A ground-state bootstrap for a spin-½ chain with XYY, ZX and Z terms

Each site n ∈ ℤ has a spin ½, with Pauli matrices Xₙ, Yₙ, Zₙ, and

H = Σₙ [XₙYₙ₊₁Yₙ₊₂ − ZₙXₙ₊₁ − Zₙ].

Without a trial state, bound ⟨ZₙXₙ₊₂⟩ and the energy per site, e, in every translation-invariant ground state.

Bounds are rounded outwards (lower ones down, upper ones up). Widths and percentages come from the printed bounds.

A ground state is stationary and no local operator A can lower its energy, so ⟨[H, A]⟩ = 0 and ⟨A†[H, A]⟩ ≥ 0. Here

[H, Xₙ] = 2i(−Yₙ − YₙXₙ₊₁ − Xₙ₋₂Yₙ₋₁Zₙ − Xₙ₋₁ZₙYₙ₊₁),
[H, Yₙ] = 2i(Xₙ − Zₙ₋₁Zₙ + XₙXₙ₊₁ + ZₙYₙ₊₁Yₙ₊₂),
[H, Zₙ] = 2i(Zₙ₋₁Yₙ + Xₙ₋₂Yₙ₋₁Xₙ + Xₙ₋₁XₙYₙ₊₁ − YₙYₙ₊₁Yₙ₊₂).

A semidefinite program over locally translation-invariant density matrices on four spins gives only ⟨ZₙXₙ₊₂⟩ ≥ −1. Each line adds one equation, or the real part of one inequality, rescaled and with its strings translated to the origin. It was picked for its gain and brevity, from up to 12 violated ones tried at that step. Its value at the previous optimum and the program's new bound follow.
- A = 2Y₁ − iX₁X₂ − iZ₁X₂: ⟨5X₁ − 7Z₁ + X₁X₂ − 12Z₁X₂ + Z₁Z₂ − 4Z₁X₃ + 7X₁Y₂Y₃ + 4Y₁Z₂Y₃ + Z₁Y₂Y₃⟩ ≤ −4 (was 4.00), and now ⟨ZₙXₙ₊₂⟩ ≥ −0.802.
- A = Y₁X₂X₃: ⟨Y₁Y₂ − X₁X₃ − X₁X₂X₃ + Y₁X₂Y₃ + Y₁Y₂X₃ + Z₁Z₂Z₃ + X₁Z₃X₄ + Y₁Z₃Y₄ + Y₁X₂Y₃X₄ + Z₁Z₂X₃X₄⟩ = 0 (was 0.65), and now ⟨ZₙXₙ₊₂⟩ ≥ −0.780.
- A = 2Y₂ − iY₁Y₂ + 2iZ₁Z₂: ⟨X₁ + 3Z₁ − X₁X₂ + 9Z₁X₂ − Z₁Z₂ + 2Z₁X₃ − 7X₁Y₂Y₃ + Z₁Y₂Y₃ − 2X₁Y₃Y₄ + 4Z₁Y₃Y₄⟩ ≥ 4 (was 2.58), and now ⟨ZₙXₙ₊₂⟩ ≥ −0.757.
- A = 2X₁ + iY₁ + iY₁X₂: ⟨8X₁ − 9Z₁ − 11Z₁X₂ − 4X₁X₂Z₃ + 10X₁Y₂Y₃ − 2Z₁X₂X₃⟩ ≤ −8 (was −6.71), and now ⟨ZₙXₙ₊₂⟩ ≥ −0.748.

Starting afresh from ⟨ZₙXₙ₊₂⟩ ≤ 1:
- A = 2Y₁ − iX₁X₂ + iZ₁X₂: ⟨3X₁ − 7Z₁ − X₁X₂ − 12Z₁X₂ − Z₁Z₂ + 4Z₁X₃ + 7X₁Y₂Y₃ + 4Y₁Z₂Y₃ − Z₁Y₂Y₃⟩ ≤ −4 (was 4.00), and now ⟨ZₙXₙ₊₂⟩ ≤ 0.791.
- A = X₁ + 2iY₁ + X₁X₂: ⟨8X₁ − 9Z₁ − 13Z₁X₂ + 8X₁Y₂Y₃ + 4Y₁Z₂Y₃ + 2X₁Y₂Y₃X₄⟩ ≤ −8 (was −6.84), and now ⟨ZₙXₙ₊₂⟩ ≤ 0.750.
- A = Y₁X₂X₃: ⟨Y₁Y₂ − X₁X₃ − X₁X₂X₃ + Y₁X₂Y₃ + Y₁Y₂X₃ + Z₁Z₂Z₃ + X₁Z₃X₄ + Y₁Z₃Y₄ + Y₁X₂Y₃X₄ + Z₁Z₂X₃X₄⟩ = 0 (was 0.56), and now ⟨ZₙXₙ₊₂⟩ ≤ 0.731.
- A = X₁ + X₁X₂ + 2iY₁X₂: ⟨8X₁ − 13Z₁ − 17Z₁X₂ + 4Z₁Z₂ − 4X₁X₂Z₃ + 8X₁Y₂Y₃ + 4Z₁Z₂X₃ + 2X₁Y₂Y₃X₄⟩ ≤ −8 (was −6.81), and now ⟨ZₙXₙ₊₂⟩ ≤ 0.705.

Starting afresh from e ≤ 1.546:
- A = 2X₁X₂ + iX₁Y₂ + 2iY₁X₂: ⟨12X₁ − 26Z₁ − 21Z₁X₂ + 12Z₁Z₂ − 4Z₁X₃ − 4X₁X₂X₃ + 15X₁Y₂Y₃ + 8Z₁Z₂X₃ − 4X₁Y₂Y₃Z₄⟩ ≤ −12 (was 49.32), and now e ≤ 0.170.
- A = X₁ + 2X₁Z₂ + 2iY₁Z₂: ⟨5Z₁ + 5Z₁X₂ + 4Z₁Z₂ − 4X₁X₂X₃ − 22X₁Y₂Y₃ − 4X₁Y₂Y₃Z₄ + 8Z₁X₂Y₃Y₄⟩ ≥ 8 (was −10.69), and now e ≤ −0.152.
- A = Y₂ + iZ₁Z₂: ⟨Z₁ + 4Z₁X₂ − 3X₁Y₂Y₃ + 2Z₁Y₃Y₄⟩ ≥ 2 (was 0.40), and now e ≤ −0.241.

The state may be averaged over complex conjugation and over the Pauli strings that commute with H, which settles many equations. With the remaining ones that fit the window (for single strings A within it), and the inequalities of all A on k adjacent spins, the bounds are as follows. Widths are those of e, relative to the estimate |e| ≈ 1.42686 from the trial state below.

spins | k | equations | ⟨ZₙXₙ₊₂⟩ | e | width / |e| | time
3 | 1 | 2 | −1 to 1 | −1.825 to 0.001 | 128% | 0.04 s
4 | 2 | 8 | −0.547 to 0.497 | −1.503 to −0.727 | 54% | 0.1 s
5 | 3 | 32 | −0.168 to 0.388 | −1.4451 to −1.190 | 18% | 1 s
6 | 3 | 129 | −0.112 to 0.378 | −1.445 to −1.226 | 15% | 25 s

A matrix-product state of bond dimension 32 has ⟨ZₙXₙ₊₂⟩ = 0.1517 and proves e ≤ −1.42686. On five spins:

conditions | ⟨ZₙXₙ₊₂⟩
equations only | −0.681 to 0.679
equations, k = 1 | −0.584 to 0.532
equations, k = 2 | −0.429 to 0.426
equations, k = 3 | −0.168 to 0.388
e ≤ −1.42686 only | −0.097 to 0.292
equations, k = 3, e ≤ −1.42686 | −0.045 to 0.274

The interval from commutators, of width 0.556, is 1.4 times wider than the one from the trial energy, of width 0.389. On five spins positivity alone gives e ≥ −1.4480, and commutators raise that to −1.4451, closing about 14% of its gap to −1.42686. Without a trial state, the best bounds are −0.112 ≤ ⟨ZₙXₙ₊₂⟩ ≤ 0.378 and −1.445 ≤ e ≤ −1.226. They come from the first table's row for six spins. The programs' certificates are not printed.